A two-dimensional exciton moving across a magnetic field

An electron and a hole with mass ratio m_h/m_e = 1.5 have pseudomomentum K = 1 across a field B = 0.5, which puts their guiding centres K/B = 2 apart. In units with reduced mass and Coulomb coupling 1, their relative motion has H = ½(p + A)² + 0.03(x − 2)² + 0.03y² − 1/r, with A = (−0.05y, 0.05x). Enclose E, the lowest level, in the 2D continuum.

Bounds, including intermediate ones, are rounded outwards (lower ones down, upper ones up). Gaps and percentages come from the printed numbers.

Expanded, H = H₀ − 1/r with H₀ = ½p² + 0.03125r² − 0.12x + 0.05L_z + 0.12. Its normal modes have Ω⁴ − 0.13Ω² + 0.0036 = 0, or Ω = 0.2 and 0.3. So its spectrum starts at E₀ = 0.25.

By the diamagnetic inequality, 0.498(p + A)² − 1/r ≥ −2/0.996. The rest of H is at least 0.015, so E ≥ −1.994. Giving 0.455p² to the attraction puts its level n = 1/2 at −2/0.91. Then H₀ − 0.455p² has Ω⁴ − 0.01625Ω² + 9.766e-6 = 0, or Ω = 0.025 and 0.125; and a classical minimum of −0.08736, so it's at least −0.013. Together, E ≥ −2.211. From above, the trial function e^(−λr) with n, m = 1/2, 0 has ⟨H⟩ = 0.5λ² − 2λ + 0.12 + (3/64)/λ², and λ = 2 gives E ≤ −1.868.

To prove E ≥ ε, show that H − ε has no negative eigenvalue. For a share t of the kinetic energy, write H − ε = [t(p² + λ²)/2 − 1/r] + W. The bracket is diagonal in the Sturmians, which are Coulomb functions with the common exponent λ and ⟨1/r⟩ = 1. Its entries are tλn − 1, with n = radial nodes + |m| + ½, so only the first few are negative. If W ≥ 0, then W ≥ WP(PWP)⁻¹PW for any projector P (Aronszajn), and with P on a few Sturmians that leaves a finite matrix. For one function φ, with w = ⟨s, Wφ⟩ on each Sturmian s, the determinant changes sign, so that one negative eigenvalue is lifted, if ⟨φ, Wφ⟩ + Σw²/(tλn − 1) < 0. Sturmians left out of a table have w = 0.

Take t = 0.91, λ = 2 and ε = −1.871. Then H₀ − 0.455p² has Ω⁴ − 0.01625Ω² + 9.766e-6 = 0, or Ω = 0.025 and 0.125; and a classical minimum of −0.08736, so it's at least −0.012360. That is at least ε + tλ²/2 = −0.051, so W ≥ 0. For the single Sturmian φ with n, m = 1/2, 0, which L_z annihilates,
  Wφ = [0.09/r − 0.009 + 0.03125r² − 0.12x]φ.
The table has each operator's element between s and φ at λ = 1. By scaling, w is their sum with the weights −0.009/2 = −0.0045, 0.03125/2³ ≈ 0.0039063 and −0.12/2² = −0.03, plus 0.09 for s = φ.
s (n, m) | overlap | r² | x | w | tλn − 1 | w²/(tλn − 1)
1/2, 0 | 1/2 | 3/4 | 0 | 0.09068 | −0.09 | −0.09137
3/2, 0 | −1/2 | −9/4 | 0 | −0.006539 | 1.73 | 2.5e-5
3/2, 1 | 0 | 0 | 3√2/8 | −0.01591 | 1.73 | 1.5e-4
3/2, −1 | 0 | 0 | 3√2/8 | −0.01591 | 1.73 | 1.5e-4
5/2, 0 | 0 | 9/4 | 0 | 0.008789 | 3.55 | 2.2e-5
5/2, 1 | 0 | 0 | −√6/8 | 0.009186 | 3.55 | 2.4e-5
5/2, −1 | 0 | 0 | −√6/8 | 0.009186 | 3.55 | 2.4e-5
7/2, 0 | 0 | −3/4 | 0 | −0.002930 | 5.37 | 1.6e-6
The last column and ⟨φ, Wφ⟩ = 0.09068 add up to −2.9e-4 < 0. That lifts the bracket's only negative entry, so E ≥ −1.871.

Now P takes all Sturmians with n ≤ N. The upper bound is Rayleigh–Ritz's in the same shells, with its own λ, and both are checked in interval arithmetic.
N | functions | λ | t | lower | upper | gap/binding | seconds, given λ
1/2 | 1 | 2 | 0.91 | −1.86982 | −1.8682 | 7.6e-4 | 0.01
3/2 | 4 | 1.8 | 0.94 | −1.869558 | −1.869458 | 4.7e-5 | 0.01
5/2 | 9 | 2 | 0.91 | −1.86954394 | −1.8695396 | 2.0e-6 | 0.01
9/2 | 25 | 2 | 0.91 | −1.8695433867 | −1.8695433825 | 2.0e-9 | 0.02
The binding energy obeys 2.1195433825 ≤ E₀ − E ≤ 2.1195433867, and relative gaps use its lower end. The earlier lower bounds fall short of the best upper one by 5.9% (diamagnetic inequality), 16% (shared kinetic energy) and 0.069% (one-function projection).

Perturbation theory from −2 adds 0.1317188 at first order, and −1.516342e-4 (|m| = 0) and −0.00118125 (|m| = 1) at second order. Its total, −1.8696141, is below the best lower bound by 0.0033% of the binding energy.

The best Ritz function's moments (uncertified), with the first trial's in brackets, are ⟨1/r⟩ ≈ 4.02 (4.00), ⟨x²⟩ ≈ 0.185 (0.188), ⟨y²⟩ ≈ 0.183 (0.188), ⟨x⟩ ≈ 0.0187 (0) and ⟨L_z⟩ ≈ −2.43e-5 (0). The weights of abs(m) = 0 and 1 are 0.99949 and 5.1e-4.

Varying K/B, which leaves E₀ the same:
K/B | binding at least | at most
0.2 | 2.2372 | 2.2373
1.2 | 2.1956 | 2.1957
2 | 2.1195 | 2.1196
2.6 | 2.0375 | 2.0376

The lowest level of H + gx is concave in g, and its slope is the mean ⟨x⟩. So the chords between lower bounds at ±g and E ≤ −1.8695433825 enclose that mean.
g | lower at g | lower at −g | mean ≥ | ≤
0.04 | −1.8689213725 | −1.8704178216 | 0.0155 | 0.0219
0.004 | −1.8694698780 | −1.8696194186 | 0.01837 | 0.01901
0.0004 | −1.8695359223 | −1.8695508763 | 0.018650 | 0.018735
The exciton's velocity is dE/dK = 0.12·(2 − ⟨x⟩), so 0.237751 ≤ dE/dK ≤ 0.237762, against 0.24 without the field.